A wire network of seven cells at flux 1/5 per square

· 1 2 · ·
3 3 3 4 ·
· 3 3 5 5
6 7 7 · ·

Equal digits mark the unit squares of one cell, and thin wires follow the cells' outlines. With f = 1/5 flux quanta per square, bound the lowest eigenvalue λ of (−i d/ds − a)², where a is the vector potential along a wire and junctions are Kirchhoff. In a superconductor, λ sets the Little–Parks shift of Tc.

Bounds are rounded outwards (lower ones down, upper ones up). Percentages come from the printed bounds.

From the picture's lower left corner, the junctions are at A(2, 4), B(1, 3), C(2, 3), D(3, 3), E(3, 2), F(4, 2), G(1, 1), H(3, 1), I(1, 0). A ring of length P whose flux is δ from an integer costs at least (2πδ/P)². Share out each wire's kinetic energy among rings:

cells enclosed | wires | P | flux | level | share | share×level ≥
1 | AB AC BC | 4 | 1/5 | π²/100 | 1/4 | 0.0246
2 | AC AD CD | 4 | 1/5 | π²/100 | 1/4 | 0.0246
4 | DE DF EF | 4 | 1/5 | π²/100 | 1/4 | 0.0246
5 | EF EH FH | 6 | 2/5 | 4π²/225 | 1/4 | 0.0438
6 | GI GI′ | 4 | 1/5 | π²/100 | 1/2 | 0.0493
7 | GH GI HI | 6 | 2/5 | 4π²/225 | 1/4 | 0.0438
1, 2, 3 | AB AD BG DE EH GH | 12 | 7/5 | π²/225 | 1/2 | 0.0219
3, 4, 5 | BC BG CD DF FH GH | 14 | 8/5 | 4π²/1225 | 1/4 | 0.0080
3, 4, 7 | BC BG CD DF EF EH GI HI | 14 | 8/5 | 4π²/1225 | 1/4 | 0.0080

No wire's shares may exceed 1 in all, and each wire collects share×level from every ring through it. The phase θ is for later.

wire | cells beside it | ℓ | θ = 2πf∫x dy | share used | cost per probability
AB | 1 | 2 | −2π/5 | 3/4 | 0.0246 + 0.0219 = 0.0465
AC | 1, 2 | 1 | −4π/5 | 1/2 | 0.0246 + 0.0246 = 0.0492
AD | 2 | 2 | −6π/5 | 3/4 | 0.0246 + 0.0219 = 0.0465
BC | 1, 3 | 1 | 0 | 3/4 | 0.0246 + 0.0080 + 0.0080 = 0.0406
BG | 3 | 4 | −2π/5 | 1 | 0.0219 + 0.0080 + 0.0080 = 0.0379
CD | 2, 3 | 1 | 0 | 3/4 | 0.0246 + 0.0080 + 0.0080 = 0.0406
DE | 3, 4 | 1 | −6π/5 | 3/4 | 0.0246 + 0.0219 = 0.0465
DF | 4 | 2 | −8π/5 | 3/4 | 0.0246 + 0.0080 + 0.0080 = 0.0406
EF | 4, 5 | 1 | 0 | 3/4 | 0.0246 + 0.0438 + 0.0080 = 0.0764
EH | 3, 5 | 1 | −6π/5 | 1 | 0.0438 + 0.0219 + 0.0080 = 0.0737
FH | 5 | 4 | −2π | 1/2 | 0.0438 + 0.0080 = 0.0518
GH | 3, 7 | 2 | 0 | 1 | 0.0438 + 0.0219 + 0.0080 = 0.0737
GI | 6, 7 | 1 | −2π/5 | 1 | 0.0493 + 0.0438 + 0.0080 = 0.1011
GI′ | 6 | 3 | 0 | 1/2 | 0.0493
HI | 7 | 3 | −6π/5 | 1/2 | 0.0438 + 0.0080 = 0.0518

The cheapest wire bounds the whole, so λ ≥ 0.0379, set by BG. From above, London's trial state has constant modulus. If its phase winds (0, 0, 1, 0, 0, 0, 1) times around the cells, its loop currents 2πj obey Kirchhoff's equations, with lengths as resistances and winding − flux as the source:

4j₁ − j₂ − j₃ = −1/5
−j₁ + 4j₂ − j₃ = −1/5
−j₁ − j₂ + 10j₃ − j₄ − j₅ − 2j₇ = 1 − 1
−j₃ + 4j₄ − j₅ = −1/5
−j₃ − j₄ + 6j₅ = −2/5
4j₆ − j₇ = −1/5
−2j₃ − j₆ + 6j₇ = 1 − 2/5

Thus j ≈ (−0.0704, −0.0704, −0.0111, −0.0729, −0.0807, −0.0270, 0.0918), and Σj×(right side) ≈ 0.1355. Times 4π², over the total length 29, this gives λ ≤ 0.1845. The windings (0, 0, 1, 0, 1, 0, 0) give the next-lowest value, 0.1913.

Solving on each wire gives an exact count. The levels below k² number Σ⌊kℓ/π⌋ plus the negative pivots of the Hermitian matrix with diagonal Σ cot kℓ and off-diagonals −Σexp(iθ)/sin kℓ.

Here every kℓ is below π, so only the pivots count.

k | pivots, A to I | count
0.3684 | 4.80, 3.33, 3.18, 4.03, 5.86, 1.44, 3.22, 1.78, 0.0024 | 0
0.3685 | 4.79, 3.33, 3.18, 4.02, 5.85, 1.44, 3.22, 1.77, −0.0033 | 1

The count gives 0.135718 ≤ λ ≤ 0.135793. The rings reach 28% of that upper bound, and London's exceeds it by 36%.

The three methods at this and other fields:

flux f | rings' bound, best shares | λ | London's bound | windings
1/16 | 0.0223 | 0.0448 to 0.0449 | 0.0495 | (0, 0, 0, 0, 0, 0, 0)
1/8 | 0.0374 | 0.0611 to 0.0612 | 0.0640 | (0, 0, 1, 0, 0, 0, 0)
3/16 | 0.0503 | 0.124 to 0.125 | 0.161 | (0, 0, 1, 0, 0, 0, 0)
1/5 | 0.0402 | 0.135718 to 0.135793 | 0.185 | (0, 0, 1, 0, 0, 0, 1)
1/4 | 0.0625 | 0.165 to 0.166 | 0.199 | (0, 0, 1, 0, 1, 0, 1)
3/8 | 0.0356 | 0.146 to 0.147 | 0.238 | (0, 0, 2, 0, 1, 0, 1)
1/2 | 0.0684 | 0.142 to 0.143 | 0.330 | (0, 1, 2, 1, 1, 1, 1)